Concavity in a coupling for hard-core bosons on two tetrahedra that share a corner

The bonds ⟨ij⟩ are 1–2, 1–3, 1–4, 2–3, 2–4, 3–4, 4–5, 4–6, 4–7, 5–6, 5–7, 6–7. N bosons, at most one to a site, have H = Σ [V nᵢnⱼ − t(bᵢ†bⱼ + bⱼ†bᵢ)]. Bound the lowest eigenvalue E(V) over the whole range given, and at its midpoint the ground-state mean O of dH/dV, which is Σ nᵢnⱼ.
  (a) N = 4; t = 1 on 1–2, 1–3, 2–3, 5–6, 5–7, 6–7 and 2 elsewhere; −6 ≤ V ≤ −2
  (b) N = 4; t = 3 on 1–2, 1–3, 2–3, 5–6, 5–7, 6–7 and 2 elsewhere; 6 ≤ V ≤ 10
  (c) N = 4; t = 1; 6 ≤ V ≤ 10
  (d) N = 4; t = 1; 3 ≤ V ≤ 5

Bounds are rounded outwards (lower ones down, upper ones up). Percentages come from the rounded numbers as printed.

(a) No off-diagonal element is positive, so by Perron–Frobenius some ground state is nonnegative and has every symmetry. Up to the site permutations (1 5 2 6 3 7) and (1 2), the amplitudes (with their weights) are ψ₁ on 1111000 (2), ψ₂ on 1110100 (6), ψ₃ on 1101100 (18), ψ₄ on 1100110 (9). The weight w counts the configurations that share an amplitude. H is symmetric for the squared norm Σ wψ², and ⟨H⟩ = Σ wψ(Hψ)/Σ wψ². On the amplitudes, H acts as
  (Hψ)₁ = 6Vψ₁ − 6ψ₂
  (Hψ)₂ = −2ψ₁ + (−2 + 3V)ψ₂ − 6ψ₃
  (Hψ)₃ = −2ψ₂ + (−4 + 4V)ψ₃ − 4ψ₄
  (Hψ)₄ = −8ψ₃ + (−4 + 2V)ψ₄

For any positive ψ, the lowest level is a weighted average of the entry-by-entry ratios Hψ/ψ, as the overlap of ψ with that nonnegative ground state shows. So the least ratio is a lower bound (Barta). Barta's bound at the two ends:
  at V = −6, ψ = (44, 6, 2, 1) gives Hψ = (−1620, −220, −72, −32) and E ≥ −405/11 ≥ −36.82
  at V = −2, ψ = (38, 33, 38, 33) gives Hψ = (−654, −568, −654, −568) and E ≥ −568/33 ≥ −17.22
A minimum of linear functions is concave, so in between E lies above the chord through these bounds: E ≥ −7.42 + 4.9V.

The trial state (12, 3, 2, 1) gives
  E ≤ [−432 − 756 − 648 − 180 + (1728 + 162 + 288 + 18)V]/(288 + 54 + 72 + 9) = (−2016 + 2196V)/423,
so −27.020 ≤ E(−4) ≤ −25.53. The midpoint's ground state is a trial state at both ends, so E(midpoint ± s) ≤ E(midpoint) ± sO. Thus (−17.22 + 25.53)/2 ≤ O ≤ (−25.53 + 36.82)/2, or 4.155 ≤ O ≤ 5.645. Numerically (uncertified) E(−4) ≈ −25.544 and O ≈ 5.165, so the range is 29% of |O|.

(b) Now
  (Hψ)₁ = 6Vψ₁ − 6ψ₂
  (Hψ)₂ = −2ψ₁ + (−6 + 3V)ψ₂ − 6ψ₃
  (Hψ)₃ = −2ψ₂ + (−12 + 4V)ψ₃ − 4ψ₄
  (Hψ)₄ = −8ψ₃ + (−12 + 2V)ψ₄

Barta's bound at the two ends:
  at V = 6, ψ = (2, 7, 16, 54) gives Hψ = (30, −16, −38, −128) and E ≥ −19/8 ≥ −2.38
  at V = 10, ψ = (1, 4, 11, 57) gives Hψ = (36, 28, 72, 368) and E ≥ 368/57 ≥ 6.45
The chord gives E ≥ −15.625 + 2.2075V.

The trial state (0, 1, 3, 13) gives
  E ≤ [−144 − 4860 − 21060 + (18 + 648 + 3042)V]/(6 + 162 + 1521) = (−26064 + 3708V)/1689,
so 2.035 ≤ E(8) ≤ 2.14. The ends then give (6.45 − 2.14)/2 ≤ O ≤ (2.14 + 2.38)/2, or 2.155 ≤ O ≤ 2.260. Numerically E(8) ≈ 2.129 and O ≈ 2.201, so the range is 4.8% of |O|.

(c) Now
  (Hψ)₁ = 6Vψ₁ − 3ψ₂
  (Hψ)₂ = −ψ₁ + (−2 + 3V)ψ₂ − 3ψ₃
  (Hψ)₃ = −ψ₂ + (−4 + 4V)ψ₃ − 2ψ₄
  (Hψ)₄ = −4ψ₃ + (−4 + 2V)ψ₄

Barta's bound at the two ends:
  at V = 6, ψ = (1, 3, 8, 49) gives Hψ = (27, 23, 59, 360) and E ≥ 360/49 ≥ 7.34
  at V = 10, ψ = (1, 1, 3, 30) gives Hψ = (57, 18, 47, 468) and E ≥ 78/5 = 15.6
The chord gives E ≥ −5.05 + 2.065V.

The trial state (0, 1, 2, 15) gives
  E ≤ [−48 − 1404 − 9180 + (18 + 288 + 4050)V]/(6 + 72 + 2025) = (−10632 + 4356V)/2103,
so 11.470 ≤ E(8) ≤ 11.52. The ends then give (15.6 − 11.52)/2 ≤ O ≤ (11.52 − 7.34)/2, or 2.040 ≤ O ≤ 2.090. Numerically E(8) ≈ 11.506 and O ≈ 2.060, so the range is 2.4% of |O|.

(d) Now
  (Hψ)₁ = 6Vψ₁ − 3ψ₂
  (Hψ)₂ = −ψ₁ + (−2 + 3V)ψ₂ − 3ψ₃
  (Hψ)₃ = −ψ₂ + (−4 + 4V)ψ₃ − 2ψ₄
  (Hψ)₄ = −4ψ₃ + (−4 + 2V)ψ₄

Barta's bound at the two ends:
  at V = 3, ψ = (2, 8, 15, 50) gives Hψ = (12, 9, 12, 40) and E ≥ 4/5 = 0.8
  at V = 5, ψ = (1, 3, 7, 36) gives Hψ = (21, 17, 37, 188) and E ≥ 47/9 ≥ 5.22
The chord gives E ≥ −5.83 + 2.21V.

The trial state (0, 1, 3, 13) gives
  E ≤ [−66 − 2106 − 7488 + (18 + 648 + 3042)V]/(6 + 162 + 1521) = (−9660 + 3708V)/1689,
so 3.010 ≤ E(4) ≤ 3.07. The ends then give (5.22 − 3.07) ≤ O ≤ (3.07 − 0.8), or 2.150 ≤ O ≤ 2.270. Numerically E(4) ≈ 3.059 and O ≈ 2.205, so the range is 5.4% of |O|.